The lowest band of a two-dimensional electron in a reversing magnetic field

H = −∂²/∂x² + (−i∂/∂y − A(x))² acts in the continuum plane. The field B = A′ is −1 for x < 0, 0 for 0 < x < 1.5, −0.5 for 1.5 < x < 2.5 and 1 for x > 2.5, and A(0) = 0. Enclose E, the bottom of the spectrum.

Bounds are rounded outwards (lower ones down, upper ones up), and the least values of G and the parabolas' minima are rounded down. Gaps come from the printed numbers.

Here A = −x, 0, −½x + 0.75 and x − 3 in turn. For ψ = e^(iky)f(x), the potential for f is (A − k)², with lowest level E(k). The commutator of the two velocities gives H ≥ B ≥ −1. Dropping the field altogether gives 0.

From above, take f = 27 + 12x − 4x² on −1.5 < x < 4.5, and 0 elsewhere.
x | ∫f² | ∫f′² | ∫Af² | ∫A²f²
−1.5 to 0 | 4293/10 | 504 | 7047/40 | 31347/280
0 to 1.5 | 16443/10 | 72 | 0 | 0
1.5 to 2.5 | 6016/5 | 64/3 | −868/3 | 3296/35
2.5 to 4.5 | 4352/5 | 1664/3 | 896/15 | 5312/35
The best k is ⟨A⟩ ≈ −0.0129, with energy 0.2778 + 0.0863 − 0.0002, so E ≤ 0.364.

At k = 0, for any continuous F, expanding ∫(f′ + Ff)² ≥ 0 bounds E(k) by the least of G = F′ − F² + A².
x | F | G | least
below −0.5 | −0.44 + 0.8x | 0.6064 + 0.704x + 0.36x² | 0.262
−0.5 to −0.25 | −0.48 + 0.72x | 0.4896 + 0.6912x + 0.4816x² | 0.264
−0.25 to 0 | −0.5 + 0.64x | 0.39 + 0.64x + 0.5904x² | 0.266
0 to 0.25 | −0.5 + 0.52x | 0.27 + 0.52x − 0.2704x² | 0.270
0.25 to 0.5 | −0.47 + 0.4x | 0.1791 + 0.376x − 0.16x² | 0.263
0.5 to 0.75 | −0.43 + 0.32x | 0.1351 + 0.2752x − 0.1024x² | 0.247
0.75 to 1 | −0.4 + 0.28x | 0.12 + 0.224x − 0.0784x² | 0.243
1 to 1.25 | −0.4 + 0.28x | 0.12 + 0.224x − 0.0784x² | 0.265
1.25 to 1.5 | −0.4 + 0.28x | 0.12 + 0.224x − 0.0784x² | 0.277
1.5 to 1.75 | −0.4 + 0.28x | 0.6825 − 0.526x + 0.1716x² | 0.279
1.75 to 2 | −0.33 + 0.24x | 0.6936 − 0.5916x + 0.1924x² | 0.247
2 to 2.25 | −0.25 + 0.2x | 0.7 − 0.65x + 0.21x² | 0.240
2.25 to 2.5 | −0.16 + 0.16x | 0.6969 − 0.6988x + 0.2244x² | 0.260
2.5 to 2.75 | −0.46 + 0.28x | 9.0684 − 5.7424x + 0.9216x² | 0.246
2.75 to 3 | −0.9 + 0.44x | 8.63 − 5.208x + 0.8064x² | 0.263
3 to 3.25 | −1.02 + 0.48x | 8.4396 − 5.0208x + 0.7696x² | 0.250
3.25 to 3.5 | −1.02 + 0.48x | 8.4396 − 5.0208x + 0.7696x² | 0.250
above 3.5 | −2.49 + 0.9x | 3.6999 − 1.518x + 0.19x² | 0.667
So E(0) ≥ 0.240, against an uncertified estimate of 0.305.

Outside −3 ≤ k ≤ 2.5, |A − k| ≥ 2.5 for 0 ≤ x ≤ 2.5. Any zero of A − k then has 2.5 magnetic lengths of uniform field on each side. Cut out with Neumann ends, that oscillator starts above 0.98|B|, and the potential is higher everywhere else, so E(k) ≥ 0.98. In between, E(k) − k² is a minimum of functions linear in k, so it's concave and lies above its chords. Fine step potentials bound E(k) at each node:
k | E(k) ≥ | parabola below E back to the last node (rounded) | its minimum
−3 | 8.552 | – | –
−0.6 | 0.614 | k² + 0.2925k + 0.4295 | 0.614 at −0.6
0 | 0.304 | k² + 0.0833k + 0.3040 | 0.302 at −0.04
0.3 | 0.373 | k² − 0.0700k + 0.3040 | 0.302 at 0.04
1.1 | 0.879 | k² − 0.76750k + 0.51325 | 0.365 at 0.38
2.5 | 0.999 | k² − 3.5143k + 3.5347 | 0.447 at 1.76
The weakest stretch, −0.6 to 0, gives E ≥ 0.302.

Finite elements at k = 0.001 give E ≤ 0.304896. Adding nodes where the bound is weakest, with each E(k) bounded to five places:
nodes | weakest k | lower | gap/max abs(B) | seconds
2 | 0.44 | −3.3 | 3.6 | 0.9
4 | 0.29 | 0.221 | 0.084 | 1
7 | 0.04 | 0.3036 | 0.0013 | 2
10 | 0.002 | 0.304866 | 3.0e-5 | 3
With 10 nodes, the parabolas stay above the unrounded upper bound outside [−0.02, 0.01], so any minimizing k lies there.

At k = 0.001, ⟨x⟩ ≈ 1.42, ⟨(A − k)²⟩ ≈ 0.102 and E″ ≈ 1.6, and the regions hold 0.1087, 0.4232, 0.2842 and 0.1839 of the state (uncertified). The band dips at least 0.695 below the bulk Landau level 1.